Size consistency of a 2-RDM bound: 3 electrons in 4 orbitals of NaS at 5.40 Å, far from the out-of-plane π electrons of the radical [C]1=CS1 with its C1–S bond stretched to 2.00 Å

A. NaS, with its nuclei 5.40 Å apart along z. We keep 3 electrons in 4 localized ROHF/cc-pVDZ orbitals of the doublet, and freeze the other 24. Filled in the mean field: 1 = σ(Na–S). Half filled: 2 = p(S). Empty: 3 = σ*(Na–S), 4 = sp(Na).

B. The radical C₂HS (SMILES [C]1=CS1, with its heavy atoms numbered from the left), with its C1–S bond stretched from 1.84 to 2.00 Å. Bond lengths in Å: C1–C2 1.33; C2–S 1.74. We keep 3 electrons in 3 localized ROHF/def2-SVP orbitals of the doublet, and freeze the other 26. Filled in the mean field: 5 = π(C1–C2–S). Half filled: 6 = π*(C2–S). Empty: 7 = π*(C1–C2).

H = Σ h_pq E_pq + ½ Σ (pq|rs)(E_pq E_rs − δ_qr E_ps), where E_pq = a_p†a_q + b_p†b_q, and a and b annihilate up and down electrons. Our bounds are for this finite model, defined by these rounded integrals, with h_pq = h_qp, (pq|rs) = (qp|rs) = (rs|pq) and all others zero. All energies are in millihartree.
h11 = −934, h22 = −990, h33 = −484, h44 = −300, h55 = −1185, h66 = −969, h77 = −781, h13 = 187, h14 = 20, h56 = 15, h57 = 36, h67 = 13
(11|11) = 377, (11|22) = 367, (11|33) = 176, (11|44) = 98, (22|22) = 462, (22|33) = 158, (22|44) = 85, (33|33) = 210, (33|44) = 151, (44|44) = 202, (55|55) = 403, (55|66) = 332, (55|77) = 410, (66|66) = 400, (66|77) = 295, (77|77) = 507
(12|12) = 23, (13|13) = 49, (14|14) = 4, (23|23) = 4, (34|34) = 13, (56|56) = 78, (57|57) = 96, (67|67) = 36
(11|13) = −93, (11|14) = −10, (11|34) = −16, (22|13) = −99, (22|14) = −9, (22|34) = −15, (33|13) = 12, (33|14) = −4, (33|34) = −5, (44|13) = 23, (44|14) = 11, (44|34) = 21, (55|56) = 40, (55|57) = −27, (55|67) = −10, (66|56) = −55, (66|57) = −6, (66|67) = −11, (77|56) = 89, (77|57) = 20, (77|67) = 25
(12|23) = −9, (13|14) = 2, (13|34) = 4, (14|34) = 7, (56|57) = −6, (56|67) = 5, (57|67) = 56

A and B are so far apart that they don't interact, but we treat them as one system, so N = 6. Does the error of a lower bound add over the two, and how cheaply can we bound the energy E of the lowest singlet to within 0.3, using no density matrix that covers a whole molecule? The variational 2-RDM (two-electron reduced density matrix) lower bound, or bootstrap, is a semidefinite program. Its unknowns are the one- and two-body moments (expectation values), and it minimizes ⟨H⟩ under conditions that the true state meets. The moments that it finds, the minimizer, need not be those of any state. They can be taken real, and averaged over spin rotations, the changes of orbitals' signs that leave H unchanged and a common phase of A's orbitals. We start with the sum rules ⟨N⟩ = 6, ⟨E_pq N⟩ = 6⟨E_pq⟩ and ⟨S²⟩ = 0, and with ⟨O†O⟩ ≥ 0 for every O that removes two electrons (the P condition), adds two (Q) or moves one (G). At each step we try further conditions, going on to larger ones, up to a limit, if none gains much. We shortlist them by their results, and from that list keep the cheapest that meets the target, or else the cheapest that gains at least three quarters as much as the best.

For orbital 1, say, α1 = a1†a1, β1 = b1†b1, α1′ = 1 − α1, n1 = E11, m1 = 2 − n1, q1 = n1 − 1, S1 is its spin, and z1, s1 and d1 project on zero, single and double occupation. A configuration lists the number of electrons in each orbital. The upper bound comes from a trial state, here the lowest singlet eigenvector, at −4168.373. Its main configurations, with their weights rounded down, are 2100210 38.2%, 1110210 37.7%, 1101210 10.9%, 0120210 8.7%, 0111210 1.5%, 2100012 0.60%. Numbers are computed in floating point unless they are called proved. Proved bounds are rounded outwards. Unproved energies and gains can be off by 1 in their last digit, as we round them so that they add up. Working uses the printed numbers, an expectation value given without working uses the unrounded moments, and a 0 may be a small number rounded.

The best way to share the electrons is A with 3 electrons and spin ½, at −1801.1746, and B with 3 electrons and spin ½, at −2367.1988. On each alone, P, Q and G leave gaps of 0.499 and 0.478, which add up to 0.977. H has no terms that link A and B, so equally good minimizers can differ in the moments that do, and a difference or violation there may cost no energy.

Step 1. P, Q and G give −4172.320, which leaves a gap of 3.947. We show a few of the moments, rounded, in units of 10⁻⁴. We mostly pick ones that differ a lot from the trial state's, or that a test below depends on.
moment | meaning | trial state | minimizer
d7 | π*(C1–C2) of B doubly occupied | 229 | 255
z5 | π(C1–C2–S) of B empty | 155 | 225
q1q2 | excess electrons in σ(Na–S) of A times excess electrons in p(S) of A | 0 | −501
S1·S6 | spin correlation of σ(Na–S) of A and π*(C2–S) of B | −3072 | −1248
S2·S3 | spin correlation of p(S) of A and σ*(Na–S) of A | −2452 | −1029
E31² | a pair from σ(Na–S) of A to σ*(Na–S) of A | −3760 | −4590
E75E76 | electrons from π(C1–C2–S) of B to π*(C1–C2) of B and from π*(C2–S) of B to π*(C1–C2) of B | −914 | −985
Against the trial state, the minimizer changes the terms of H that move no electrons by +5.21. Among the others, it saves most on moving a pair from σ(Na–S) of A to σ*(Na–S) of A (−4.07), then an electron from π(C1–C2–S) of B to π*(C2–S) of B (−2.47), then a pair from π(C1–C2–S) of B to π*(C2–S) of B (−1.87).

From the trial state to the minimizer, A's mean number of electrons goes 3.0000 → 3.0163, its variance 0.0000 → 0.0104 and its squared spin 0.7500 → 0.7215. A's energy changes by −6.836, and B's by +2.889.

At each step we separately build a bound on each molecule's own energy, and may reserve a numbered test for one of them, even if other kinds of test promise more. To find the other numbered tests, we scan thousands of simple inequalities at the minimizer, and pick a few that it breaks, favouring short ones with a large estimated gain.

(1) An odd number of electrons in σ(Na–S) of A leaves a net spin. With Y = q1 + 2 q2 and T = S1 + 2 S7, Y + 2Tz is odd, so its square is at least 1, and averaging over rotations gives 3Y² + 4T² ≥ 3.
⟨Y²⟩ = ⟨5 − s1 − 4 s2 + 4 q1q2⟩ = 50000 − 3577 − 4(9873) + 4(−501) = 4927
⟨T²⟩ = ⟨¾ s1 + 3 s7 + 4 S1·S7⟩ = ¾(3577) + 3(20) + 4(−27) ≈ 2635
⟨3Y² + 4T² − 3⟩ = 3(4927) + 4(2635) − 30000 = −4679, which is impossible. The trial state gives 110.

Erdahl's T2 condition is ⟨O†O + OO†⟩ ≥ 0 for any sum O of products of a creator followed by two annihilators. The three-body terms cancel.
(2) This tests the amplitude for moving two electrons from π(C1–C2–S) of B and π*(C2–S) of B to π*(C1–C2) of B with the T2 operators u = b5†a5b7 and v = a7†a5a6, writing (u,v) for ⟨u†v + vu†⟩.
(u,u) = ⟨α5β5′β7 + α5′β5β7′⟩ = ⟨½ m5 − z5 − ⅔ S5·S7⟩ = ½(460) − 225 − ⅔(−1) ≈ 5.7
(v,v) = ⟨α5α6α7′ + α5′α6′α7⟩ = ⟨½ − ¼ m5 + ½ q6 − ¼ n7 − ¼ m5q6 + ¼ m5n7 − ¼ q6n7 + ⅓ S5·S6 − ⅓ S5·S7 − ⅓ S6·S7⟩ = 5000 − ¼(460) + ½(−233) − ¼(530) − ¼(126) + ¼(878) − ¼(−56) + ⅓(−76) − ⅓(−1) − ⅓(27) = 4804
(u,v) = ⟨a7†b7†b5a6⟩ = ⟨½ E75E76⟩ = ½(−985) = −492.5
For O = 13u + v, (O,O) = 169(5.7) + 4804 + 26(−492.5) ≈ −7038, which is impossible. The trial state gives 1831. Mixing in 7038/8869 ≈ 79% of the trial state would repair it, so alone it can close at most that much of the gap.

T1 is like T2, but for products of three annihilators. Braces limit O to some orbitals. Three sets in braces give the orbitals for each of O's three factors. Doublet or quartet limits O to that spin.
A condition's cost is its number of Lagrange multipliers: one for an equation or inequality, and r(r + 1)/2 for each spin block with r rows, which makes 3724 for P, Q and G. Its least eigenvalue is that of its matrix at the current minimizer, in the moments' units, with a row for each distinct product of operators. Its gain is the rise in the bound when we add it and solve again.
We usually include T1 or T2 on one whole molecule, drawn at random. To search for good orbitals for another condition, we estimate the gains of many choices, solve with up to three of the most promising, and list the best. Other candidates may just take the orbitals of a numbered test. In all we solve with 15 conditions, and list 9.
condition | cost | least eigenvalue | gain
(1) alone | 1 | – | 0.379
(2) alone | 1 | – | 0.481
(2) with any coefficients | 3 | −44 | 0.511
T1 on {5,6,7} | 37 | −102 | 1.266
doublet T2 on {2,3,4}†{2}{1,2,3} | 120 | −447 | 0.505
T1 on {3,5,6,7} | 220 | −102 | 2.204
quartet T2 on {3,4,5,6}†{1,3,6}{2,3,6} | 300 | −353 | 0.434
T2 on {5,6}†{2,5}{1,3,7} | 378 | −485 | 0.821
T1 on {2,7}{2,5,6}{1,2,5,6} | 396 | −187 | 1.524
We keep T1 on {3,5,6,7}, and the gap falls to 1.743.

Step 2.
moment | meaning | trial state | minimizer
q2q3 | excess electrons in p(S) of A times excess electrons in σ*(Na–S) of A | 0 | 206
S1·S6 | spin correlation of σ(Na–S) of A and π*(C2–S) of B | −3072 | −1250
S2·S6 | spin correlation of p(S) of A and π*(C2–S) of B | −5424 | −7180
E31 | an electron from σ(Na–S) of A to σ*(Na–S) of A | 1755 | 1683
E31m1 | an electron from σ(Na–S) of A to σ*(Na–S) of A, times holes in σ(Na–S) of A | −2422 | −2797

A's mean number of electrons goes 3.0000 → 3.0049, its variance 0.0000 → 0.0097 and its squared spin 0.7500 → 0.7427. A's energy changes by −3.969, and B's by +2.226.

(3) An odd number of electrons in σ(Na–S) of A, p(S) of A and π*(C2–S) of B leaves a net spin. With Y = q1 + q2 − q6 and T = S1 + S2 + S6, Y + 2Tz is odd, so 3Y² + 4T² ≥ 3.
⟨Y²⟩ = ⟨3 − s1 − s2 − s6 + 2 q1q2 − 2 q1q6 − 2 q2q6⟩ = 30000 − 3931 − 9914 − 9819 + 2(−249) − 2(203) − 2(−60) = 5552
⟨T²⟩ = ⟨¾ s1 + ¾ s2 + ¾ s6 + 2 S1·S2 + 2 S1·S6 + 2 S2·S6⟩ = ¾(3931) + ¾(9914) + ¾(9819) + 2(1072) + 2(−1250) + 2(−7180) = 3032
⟨3Y² + 4T² − 3⟩ = 3(5552) + 4(3032) − 30000 = −1216, which is impossible. The trial state gives 1027. So alone it can close at most 1216/2243 ≈ 54% of the gap.

(4) An orbital that is empty or doubly occupied acts as a spin ½ (Anderson's pseudospin), which adding a pair flips. W = ¼[(n2 − 1)(n3 − 1) − (E23² + E32²)] is a product of the pseudospins of p(S) of A and σ*(Na–S) of A. It is ¼ or −¾ if neither is singly occupied, and otherwise 0. So W ≤ ¼(1 − s2).
⟨¼(1 − s2) − W⟩ = ⟨¼ − ¼ s2 − ¼ q2q3 + ½ E32²⟩ = 2500 − ¼(9914) − ¼(206) + ½(−43) = −51.5, which is impossible. The trial state gives 0.

(5) Let F be the part of H on molecule A.
Diagonalizing it for each number of electrons and spin that can occur there, and rounding down to eighths, shows that F is at least: (0, 0) 0, (1, ½) −1002.125, (2, 0) −1563.375, (2, 1) −1612.875, (3, ½) −1801.25, (3, 3/2) −1798.75, (4, 0) −1849.25, (4, 1) −1849.875, (4, 2) −1766, (5, ½) −1721.75, (5, 3/2) −1689.625, (6, 0) −1400.75, (6, 1) −1387.375, (7, ½) −900.125, (8, 0) −211.
With X = n1 + n2 + n3 + n4 − 3 and T = S1 + S2 + S3 + S4, it follows that F ≥ L = −1782.5 − 143 X + 76 X² − 25 T². This is a subsystem constraint.
As plain numbers, the minimizer has ⟨F⟩ = −1805.14, ⟨X⟩ = 0.0049, ⟨X²⟩ = 0.0097 and ⟨T²⟩ = 0.7427, so ⟨F − L⟩ = −1805.14 + 1782.5 + 143(0.0049) − 76(0.0097) + 25(0.7427) ≈ −4.11, which is impossible. The trial state gives 0.08.

T2′ extends T2 by letting each of its two squares add its own single annihilators, on any of the same orbitals, to O. We can ask that a few orbitals have a positive reduced density matrix, with only the electron numbers and spins that the other orbitals can complete. Its higher moments are new unknowns, shared with any other condition on those orbitals. A density matrix has a row for each allowed state. Higher moments are chosen to make the least eigenvalue as large as possible, even where kept conditions share them.
We solve with 17 conditions, and list 10.
condition | cost | least eigenvalue | gain
(3) alone | 1 | – | 0.203
(5) alone | 1 | – | 1.668
density matrix of {2,3} | 15 | −26 | 0.074
doublet T1 on {1,2,3} | 36 | −496 | 0.810
T1 on {1,2,3} | 37 | −496 | 0.810
T1 on {5,6,7} | 37 | 0 | 0.000
(4) for every choice of orbitals | 42 | – | 0.034
T2′ on {1,3}†{2}{1,3} | 115 | −864 | 0.409
doublet T2 on {1,2,3}†{2}{1,2,3} | 120 | −810 | 0.530
T1 on {1,2,3,6} | 220 | −496 | 0.810
The last addition has cut the gain of T1 on {5,6,7} from 1.266 to 0.000. We keep (5) alone, and the gap falls to 0.075.

In place of our additions, the density matrices of {1,2,3,4} and {5,6,7} would treat each molecule exactly, cost 1007 and leave 0.000. Since H conserves A's number of electrons, we could also fix it with further sum rules, and take the least of the bounds for all possible numbers. For those nearest the trial state's, P, Q and G alone then give −3923.764 for 2, −4169.350 for 3 and −3869.001 for 4.

Our two additions cost 221, and meet the target. Leaving out each addition in turn would lose 1.049 and 1.668. For comparison, P, Q and G would leave 0.722 with all of T1 at a cost of 6958, or 0.269 with all of T2′ at a cost of 74781.

For the conditions that we kept, the Lagrange multipliers write H as a constant plus terms with nonnegative expectation values (a sum-of-squares certificate, too long to print). Rounding them and the trial state, checking in exact arithmetic and rounding the result outwards proves −4168.449 ≤ E ≤ −4168.373.
Evaluating the certificate in the trial state shows where the remaining gap is, rounded so as to add up: 0.075 in (5). The other conditions have under 0.001 each.